Beyond T2 with three-electron density matrices: H₃GeBH₂, (6e, 7o)

The model geometry is Cs, with these bond lengths in Å: B–Ge 2.06; B–H1, B–H2 1.20; Ge–H3 1.55; Ge–H4, Ge–H5 1.54. Angles: H3–Ge–B 108°, H4–Ge–B 114°, H1–B–Ge 121°. Dihedrals: H3–Ge–B–H1 −89°, H4–Ge–B–H1 29°, H5–Ge–B–H1 153°. H is the Coulomb Hamiltonian of 6 electrons in the 7 natural orbitals of a ¹A′ CASSCF/def2-SVP solution, with 18 inner orbitals (13 a′, 5 a″) kept full. This finite model is defined by its integrals in double precision, and its lower bounds say nothing about the continuum.

Orbitals (Cs labels; main atomic weights):
1 (a′): σ(B–H); H1/H2 1s 51%, B 2s 31%
2 (a″): σ(B–H); B 2p 51%, H1/H2 1s 48%
3 (a′): σ(B–Ge); Ge 4p 37%, B 2p 35%
4 (a′): σ*(B–Ge, B–H); B 2s 47%, H1/H2 1s 36%
5 (a″): σ*(B–H); H1/H2 1s 49%, B 2p 42%
6 (a′): σ*(B–Ge); B 2p 38%, Ge 4p 20%, Ge 4s 13%, non-valence 17%
7 (a′): mixed; B 2p 56%, Ge 4p 8%, non-valence 25%

The determinant Φ with occupations |2220000⟩ lies at −2102.6322 hartree. E is H's lowest singlet eigenvalue, in millihartree (mEh) from there, and −E will be called the correlation energy. How much of the gap that the two-electron conditions leave do the four three-electron conditions close, and which of them matter?

Energy bounds are rounded outwards (lower ones down, upper ones up). The gaps and percentages that follow come from the printed numbers.

⟨H⟩ is linear in the one- and two-electron density matrices (the moments), so its minimum under conditions that every state obeys is a lower bound, here certified in interval arithmetic. The minimizing moments are called the optimum. With annihilators a, occupations n = a†a and their total N, ⟨B†B⟩ ≥ 0 for any linear combination B of monomials aa (D), a†a† (Q) or a†a (G). For aaa (T1) or a†aa (T2), the three-electron terms cancel in ⟨B†B + BB†⟩ ≥ 0. The moments are spin-invariant, and obey the sum rules ⟨X(N − 6)⟩ = ⟨XS_z⟩ = 0 for X = 1 or a†a.

Full CI (260 ¹A′ functions) gives a state Ψ with the leading weights |2220000⟩ 0.966, |2200002⟩ 0.0069, |1121100⟩ 0.0061, |2200020⟩ 0.0041, |2020200⟩ 0.0034, |2201010⟩ 0.0024. Ψ proves E ≤ −49.6758 and is numerically exact, so a lower bound's gap to that is its own slack. With two-electron moments alone:
conditions | E ≥ | gap | gap over −E | seconds
DQG | −54.58 | 4.9042 | 9.9% | 0.3
DQG+T1 | −50.703 | 1.0272 | 2.1% | 0.7
DQG+T1+T2 | −49.7422 | 0.0664 | 0.13% | 3.9

T1 and T2 each ask only that a sum of two squares be positive. With three-electron moments as further unknowns, each square can be held positive alone: ⟨B†B⟩ ≥ 0 for B of type aaa (D3) and a†a†a† (Q3), which add up to T1, and a†aa (E3) and a†a†a (F3), which add up to T2. The sum rules, now also with X = a†a†aa, tie the 20 electron triples to the 15 pairs. The unknowns grow from 365 to 3,903, and the new conditions are matrices of these sizes, by spatial symmetry.
operators | a′ | a″
D3, Q3, spin 1/2 | 60 | 52
D3, Q3, spin 3/2 | 15 | 20
E3, F3, spin 1/2 | 185 | 158
E3, F3, spin 3/2 | 75 | 72

Each line below adds some of them to DQG+T1+T2. An eigenvalue is the least value of a condition's mean square over B with coefficients of norm 1, and the last column has those below −10⁻⁵ of the conditions left out, at the optimum found. That optimum is uncertified. Its three-electron moments do not enter ⟨H⟩ and need not be unique, so one violated inequality can sometimes be mended at no cost, even where the whole condition cannot.
added | E ≥ | gap over −E | share of the DQG+T1+T2 gap closed | seconds | eigenvalues
D3 and Q3 | −49.7411 | 0.13% | 1.7% | 77 | E3 −0.00041, F3 −0.00047
E3 | −49.6894 | 0.027% | 80% | 97 | Q3 −0.00007, F3 −0.00013
F3 | −49.6967 | 0.042% | 69% | 89 | D3 −0.00079, E3 −0.0012
E3 and F3 | −49.6783 | 0.0050% | 96% | 87 | –
all four | −49.6780 | 0.0044% | 97% | 96 | –

With D3 and Q3, the optimum violates F3, for example on orbitals 1, 2 [σ(B–H)] and 5 [σ*(B–H)]. Take B₁ = a†₁↑a†₅↑a₂↓ and B₂ = a†₁↑a†₂↑a₅↓.
rounded mean of | Ψ | optimum
B₁†B₁ = (1−n₁↑)n₂↓(1−n₅↑) = n₂↓ − n₁↑n₂↓ − n₂↓n₅↑ + n₁↑n₂↓n₅↑ | 0.003631 | 0.003670
B₂†B₂ = (1−n₁↑)(1−n₂↑)n₅↓ | 0.000079 | 0.000040
B₁†B₂ = −(1−n₁↑)a†₂↑a†₂↓a₅↓a₅↑ | 0.000509 | 0.000430
In the last column the cross term's size exceeds the Cauchy–Schwarz limit √(0.003670×0.000040) = 0.000383. For B = B₁ − 7B₂, ⟨B†B⟩ = 0.003670 + 49×0.000040 − 14×0.000430 = −0.000390, against 0.000376 in Ψ. T2 lets this pass, because the optimum's ⟨BB†⟩ is about 47, which makes up for it. Imposing this 2×2 block alone gains next to nothing.

With F3, the optimum violates E3, for example on orbitals 4 [σ*(B–Ge, B–H)], 5 [σ*(B–H)], 6 [σ*(B–Ge)] and 7 [mixed]. Take B₁ = a†₇↓a₅↑a₄↑ and B₂ = a†₅↓a₇↑a₆↑.
rounded mean of | Ψ | optimum
B₁†B₁ = n₄↑n₅↑(1−n₇↓) = n₄↑n₅↑ − n₄↑n₅↑n₇↓ | 0.0002 | 0.0002
B₂†B₂ = (1−n₅↓)n₆↑n₇↑ | 0.0000 | 0.0000
B₁†B₂ = a†₄↑a†₅↑a₇↓a†₅↓a₇↑a₆↑ = −a†₄↑a†₅↑a†₅↓a₇↓a₇↑a₆↑ | 0.0000 | −0.0005
In the last column B₂ has a mean square of about zero, which by Cauchy–Schwarz leaves no room for such a cross term. For B = B₁ + B₂, ⟨B†B⟩ = 0.0002 + 0.0000 − 2×0.0005 = −0.0008, against 0.0002 in Ψ. T2 lets this pass, because the optimum's ⟨BB†⟩ is about 0.016, which makes up for it. Imposing this 2×2 block alone gains next to nothing.

The optima can be compared with Ψ. In this selection, n with no arrow counts both spins, and S is an orbital's spin.
rounded mean of | Ψ | all four | DQG+T1+T2 | DQG
n₁ | 1.984 | 1.984 | 1.984 | 1.980
n₂ | 1.980 | 1.980 | 1.980 | 1.978
n₃ | 1.968 | 1.968 | 1.968 | 1.964
n₄ | 0.019 | 0.019 | 0.019 | 0.021
n₅ | 0.018 | 0.018 | 0.018 | 0.020
n₆ | 0.017 | 0.017 | 0.017 | 0.019
n₇ | 0.015 | 0.015 | 0.015 | 0.017
a†₇↑a†₇↓a₃↓a₃↑ | −0.083 | −0.083 | −0.083 | −0.085
a†₆↑a†₆↓a₃↓a₃↑ | −0.064 | −0.064 | −0.064 | −0.062
a†₅↑a†₅↓a₂↓a₂↑ | −0.059 | −0.059 | −0.059 | −0.061
S₁·S₂ | −0.005 | −0.005 | −0.005 | −0.004
S₄·S₅ | −0.004 | −0.004 | −0.004 | −0.004

So −49.6780 ≤ E ≤ −49.6758. The three-electron conditions divide the gap by about 0.0664/0.0022 = 30, for 25 times the run time.